Four bosons on a ring with two barriers

Four bosons (ħ = m = 1) move in the continuum on a ring of circumference 4, with −2 ≤ x ≤ 2, in the potential v(x) = χ[−1.5, −0.5] + 0.2χ[0.5, 1.5], where χ is 1 on its interval and 0 elsewhere. They have the softened dipolar repulsion w(r) = 2/(r² + 1)^(3/2) along the chord r = (4/π)|sin(πΔx/4)|. E is the lowest level without flux. What does a flux Φ of half a quantum do?

Bounds, including those on w and one-particle levels, are rounded outwards (lower ones down, upper ones up). Tabulated gaps come from the printed numbers.

The lowest one-particle levels are:
Φ | orbital | free wavenumber | energy to first order in v | certified at least
0 | 1 | 0 | 0 + 0.300 | 0.245
0 | 2, 3 | ±(1/2)π | 1.234 + 0.300 ± 0.191 | 1.335, 1.741
0 | 4, 5 | ±π | 4.935 + 0.300 ± 0 | 5.225, 5.262
½ | 1, 2 | ±(1/4)π | 0.308 + 0.300 ± 0.180 | 0.425, 0.723
Dropping w gives E ≥ 4 × 0.245 = 0.980, and w ≥ w(4/π) ≥ 0.471 for each of six pairs raises that to 3.806.

A preliminary trial state gives E ≤ 6.78. Bazley's inequality w ≥ P[P(w + c)⁻¹P]⁻¹P − c holds for any projection P and shift c > 0. If P keeps the orbital products with energy under the cutoff 6.78 + 6c, all others stay at or above 6.78, and a finite matrix gives the bound. Projected singly, the pairs in the orbitals (1,1,1,1), even or odd under exchange, would trade means for harmonic means:
pair | number | ⟨w⟩ | 1/⟨1/(w + 0.7)⟩ − 0.7
(1,1) even | 6 | 1.047 | 0.905
First order is about 0.980 + 6 × 1.047 ≈ 7.262. The cutoff 10.98 keeps 37 states and gives 6.761. The best trial state's main configurations in the first eight orbitals have these uncertified weights.
orbitals | energy | in that matrix's lowest state | in the best trial state
(1,1,1,1) | 4 × 0.245 = 0.980 | 0.8749 | 0.8718
(1,1,2,2) | 2 × 0.245 + 2 × 1.335 = 3.160 | 0.0517 | 0.0531
(1,1,1,3) | 3 × 0.245 + 1.741 = 2.476 | 0.0478 | 0.0479
(1,1,3,3) | 2 × 0.245 + 2 × 1.741 = 3.972 | 0.0200 | 0.0209
(2,2,2,2) | 4 × 1.335 = 5.340 | 0.0014 | 0.0015
(1,3,3,3) | 0.245 + 3 × 1.741 = 5.468 | 0.0012 | 0.0013
(1,2,3,4) | 0.245 + 1.335 + 1.741 + 5.225 = 8.546 | 0.0008 | 0.0008
all others | – | 0.0022 | 0.0027

Rayleigh–Ritz gives upper bounds, and gaps are relative to w's effect, 5.80.
c | cutoff | states | lower | upper | gap | time
0.7 | 10.98 | 37 | 6.761 | 6.782 | 0.36% | 30 ms
2 | 18.78 | 97 | 6.7763 | 6.7775 | 0.021% | 40 ms
5 | 36.78 | 311 | 6.777219 | 6.777283 | 0.0011% | 90 ms
10 | 66.78 | 918 | 6.777247 | 6.777278 | 0.00053% | 0.43 s
So 6.777247 ≤ E ≤ 6.777278. Even without w, the enclosures of the orbital energies would leave a gap of 2.4×10⁻⁵. The trial state has ⟨Σw⟩ ≈ 5.51 and largest natural occupations 3.817, 0.116, 0.064, 0.002.

The same method encloses the other state.
state | bound without w | main orbitals and weight | lower | upper | minus E
lowest level at Φ = ½ | 1.700 | (1,1,1,1), 46% | 7.876455 | 7.876483 | [1.099177, 1.099236]
The flux raises the ground state by between 1.099177 and 1.099236.

Other repulsions give:
w | ground state at Φ = 0 | at Φ = ½ | shift
0.2/(r² + 1)^(3/2) | [1.60113, 1.60117] | [2.40199, 2.40202] | [0.80082, 0.80089]
0.5/(r² + 1)^(3/2) | [2.50737, 2.50740] | [3.40694, 3.40697] | [0.89954, 0.89960]
1/(r² + 1)^(3/2) | [3.96899, 3.96903] | [4.97803, 4.97806] | [1.00900, 1.00907]
3/(r² + 1)^(3/2) | [9.49425, 9.49429] | [10.62350, 10.62355] | [1.12921, 1.12930]